The anatomy of a DQG certificate for quartet MgSi⁻ at 4.6 Å, (7e, 8o)

The bond is stretched from 2.68 to 4.6 Å. H is the Coulomb Hamiltonian of 7 electrons in the 8 natural orbitals of a ⁴A₂ CASSCF/cc-pVTZ solution, with 10 inner orbitals (6 a₁, 2 b₁, 2 b₂) kept full. This finite model is defined by its integrals in double precision, and its lower bounds say nothing about the continuum.

Orbitals (C2v labels; outer means beyond the valence shells):
1 (a₁): Si 3sσ
2 (a₁): Mg 3sσ
3 (b₁), 4 (b₂): Si 3pπ
5 (a₁): Si 3pσ
6 (b₁), 7 (b₂): Mg 3pπ
8 (a₁): outer Si dσ

The determinant Φ with occupations |22111000⟩ and unpaired spins up lies at −488.5002 hartree. E is H's lowest quartet eigenvalue, in millihartree (mEh) from there, and −E will be called the correlation energy. Which spin and symmetry blocks of the D, Q and G conditions carry the lower bound, and which squares hold its slack?

Energy bounds are rounded outwards (lower ones down, upper ones up). The gaps and percentages that follow come from the printed numbers, except the channels' shares in Φ and Ψ, which are rounded to add up to 100%.

⟨H⟩ is linear in the one- and two-electron density matrices (the moments), so its minimum under conditions that every state obeys is a lower bound, here certified in interval arithmetic. The minimizing moments are called the optimum. With annihilators a, occupations n = a†a and their total N, ⟨B†B⟩ ≥ 0 for any linear combination B of monomials aa (D), a†a† (Q) or a†a (G). For aaa (T1) or a†aa (T2), the three-electron terms cancel in ⟨B†B + BB†⟩ ≥ 0. T2′ is ⟨B†B + CC†⟩ ≥ 0, where C is of type a†aa and B adds single annihilators to it. The moments are averaged over the quartet (Φ's and Ψ's below, too), and obey the sum rules ⟨S²⟩ = 15/4 and ⟨X(N − 7)⟩ = 0 for X = 1 or a†a. So the 7 electrons form 6 singlet and 15 triplet pairs, and the 9 holes 21/2 and 51/2. The singlet operators are P(p,q) = (a_p↑a_q↓ + a_q↑a_p↓)/√2, P(p,p) = a_p↑a_p↓ and C(p,q) = (a†_p↑a_q↑ + a†_p↓a_q↓)/√2, and the triplets are represented by R(p,q) = a_p↑a_q↑ and M(p,q) = a†_p↑a_q↓. Each condition thus splits into a singlet and a triplet channel, which are matrices with a row for each operator.

Full CI (352 ⁴A₂ functions) gives a state Ψ with the leading weights |22111000⟩ 0.917, |20111200⟩ 0.031, |20111020⟩ 0.031, |12111001⟩ 0.016, |02111002⟩ 0.0012, |10111201⟩ 0.00056 and occupations 1.979, 1.871, 1.000, 1.000, 0.999, 0.065, 0.065, 0.020. Ψ proves E ≤ −35.6659 and is numerically exact, so a lower bound's gap to that is its own slack. DQG gives E ≥ −45.38 in 0.3 s, a gap of 9.7141 mEh, or 27% of the correlation energy.

The multipliers found write H − L = Σ w B†B, with L the bound and w ≥ 0 in mEh, up to the sum rules and the spin average. So in Φ the squares add up to −L = 45.38 mEh. These are the largest, with the leading terms of each normalized B (all such details are uncertified).
block | terms of B that annihilate Φ | its other terms | w | ⟨B†B⟩ in Φ | product
G triplet A₁ | 0.96 M(1,8) − 0.16 M(1,1) + … | −0.16 M(5,5) + 0.09 M(3,3) + 0.09 M(4,4) − 0.03 M(8,1) + … | 728 | 0.015 | 10.9
Q singlet A₁ | 0.96 P†(2,2) + … | 0.18 P†(6,6) + 0.18 P†(7,7) + … | 119 | 0.066 | 7.85
D singlet A₁ | 0.68 P(6,6) + 0.68 P(7,7) + … | 0.27 P(2,2) + 0.05 P(2,5) | 74.6 | 0.073 | 5.45
G singlet B₂ | 0.88 C(2,7) + 0.34 C(1,4) − 0.25 C(4,8) + … | 0.18 C(7,2) + 0.07 C(4,1) − 0.04 C(8,4) + … | 132 | 0.036 | 4.75
That is 64% of the sum.

In Ψ they add up to the gap, and the bound would be exact if every B annihilated Ψ. These are the largest there.
block | terms of B that annihilate Φ | its other terms | w | ⟨B†B⟩ in Ψ | product
G triplet A₁ | 0.75 M(1,1) + 0.63 M(8,8) + 0.15 M(1,8) + … | 0.01 M(8,5) + 0.01 M(3,3) + 0.01 M(4,4) − 0.01 M(5,5) | 226 | 0.011 | 2.49
G triplet A₁ | 0.96 M(1,8) − 0.16 M(1,1) + … | −0.16 M(5,5) + 0.09 M(3,3) + 0.09 M(4,4) − 0.03 M(8,1) + … | 728 | 0.0030 | 2.18
G singlet A₁ | 0.47 C(6,6) + 0.47 C(7,7) − 0.25 C(8,8) + … | 0.52 C(2,2) − 0.28 C(1,1) − 0.18 C(3,3) − 0.18 C(4,4) − 0.16 C(5,5) + … | 717 | 0.00077 | 0.552
G singlet A₁ | 0.69 C(1,5) + 0.66 C(5,8) + 0.11 C(1,8) + … | 0.12 C(5,5) + 0.12 C(8,5) + 0.10 C(5,1) − 0.10 C(2,2) + 0.05 C(1,1) + … | 217 | 0.0025 | 0.543
That is 59% of the sum.

Each channel's share of those two sums, over all its squares before rounding, and the bound without it:
channel | rows | in Φ | in Ψ | E ≥ without it | factor on the gap
D singlet | 36 | 14% | 7% | −57.4 | ×2.24
D triplet | 28 | < 1% | 4% | −45.43 | ×1.01
Q singlet | 36 | 22% | 11% | −63.1 | ×2.82
Q triplet | 28 | < 1% | < 1% | −45.38 | ×1.00
G singlet | 64 | 34% | 27% | −658 | ×64.1
G triplet | 64 | 30% | 51% | −66.8 | ×3.21

Without the G singlet, the optimum violates G, for example on orbitals 1 [Si 3sσ], 2 [Mg 3sσ], 4 [Si 3pπ] and 7 [Mg 3pπ]. Take B₁ = a†₄↑a₇↑ and B₂ = a†₁↑a₂↑.
rounded mean of | Ψ | optimum
B₁†B₁ = (1−n₄↑)n₇↑ = n₇↑ − n₄↑n₇↑ | 0.016 | 0.265
B₂†B₂ = (1−n₁↑)n₂↑ = n₂↑ − n₁↑n₂↑ | 0.010 | 0.053
B₁†B₂ = a†₇↑a₄↑a†₁↑a₂↑ = a†₁↑a†₇↑a₄↑a₂↑ | −0.001 | 0.383
In the last column the cross term's size exceeds the Cauchy–Schwarz limit √(0.265×0.053) = 0.119. For B = B₁ − B₂, ⟨B†B⟩ = 0.265 + 0.053 − 2×0.383 = −0.448, against 0.028 in Ψ.

Without the G triplet, the optimum violates G, for example on orbital 2 [Mg 3sσ]. For B = a†₂↑a₂↓, B†B = (1−n₂↑)n₂↓ = n₂↓ − n₂↑n₂↓ has the mean 0.001 in Ψ, but −0.091 in that optimum.

Without the Q singlet, the optimum violates Q, for example on orbitals 1 [Si 3sσ] and 4 [Si 3pπ]. Take B₁ = a†₁↑a†₁↓ and B₂ = a†₄↑a†₄↓.
rounded mean of | Ψ | optimum
B₁†B₁ = (1−n₁↑)(1−n₁↓) = 1 − n₁↑ − n₁↓ + n₁↑n₁↓ | 0.001 | 0.035
B₂†B₂ = (1−n₄↑)(1−n₄↓) = 1 − n₄↑ − n₄↓ + n₄↑n₄↓ | 0.000 | 0.024
B₁†B₂ = a₁↓a₁↑a†₄↑a†₄↓ = a†₄↑a†₄↓a₁↓a₁↑ | 0.000 | −0.108
In the last column the cross term's size exceeds the Cauchy–Schwarz limit √(0.035×0.024) = 0.029. For B = B₁ + B₂, ⟨B†B⟩ = 0.035 + 0.024 − 2×0.108 = −0.157, against 0.001 in Ψ.

Without the D singlet, the optimum violates D, for example on orbitals 4 [Si 3pπ] and 7 [Mg 3pπ]. Take B₁ = a₄↓a₄↑ and B₂ = a₇↓a₇↑.
rounded mean of | Ψ | optimum
B₁†B₁ = n₄↑n₄↓ | 0.000 | −0.017
B₂†B₂ = n₇↑n₇↓ | 0.032 | −0.023
B₁†B₂ = a†₄↑a†₄↓a₇↓a₇↑ | 0.000 | −0.063
The last column's −0.023 for B₂ is already impossible, and the cross term makes it worse. For B = B₁ + B₂, ⟨B†B⟩ = −0.017 − 0.023 − 2×0.063 = −0.166, against 0.032 in Ψ.

Dropping a single symmetry block of G gives these lower bounds, and factors on the gap.
symmetry | rows | singlet | triplet
A₁ | 24 | −642 (×62.4) | −66.6 (×3.18)
A₂ | 8 | −45.58 (×1.02) | −45.38 (×1.00)
B₁ | 16 | −51.12 (×1.59) | −45.51 (×1.01)
B₂ | 16 | −51.12 (×1.59) | −45.51 (×1.01)

Adding three-index channels to DQG, one at a time:
added | rows | E ≥ | gap closed | seconds
T1 doublet | 168 | −37.460 | 82% | 0.6
T1 quartet | 56 | −44.23 | 12% | 0.3
T2′ doublet | 520 | −35.8659 | 98% | 2.4
T2′ quartet | 224 | −41.44 | 41% | 0.6
all four | 968 | −35.8602 | 98% | 3.1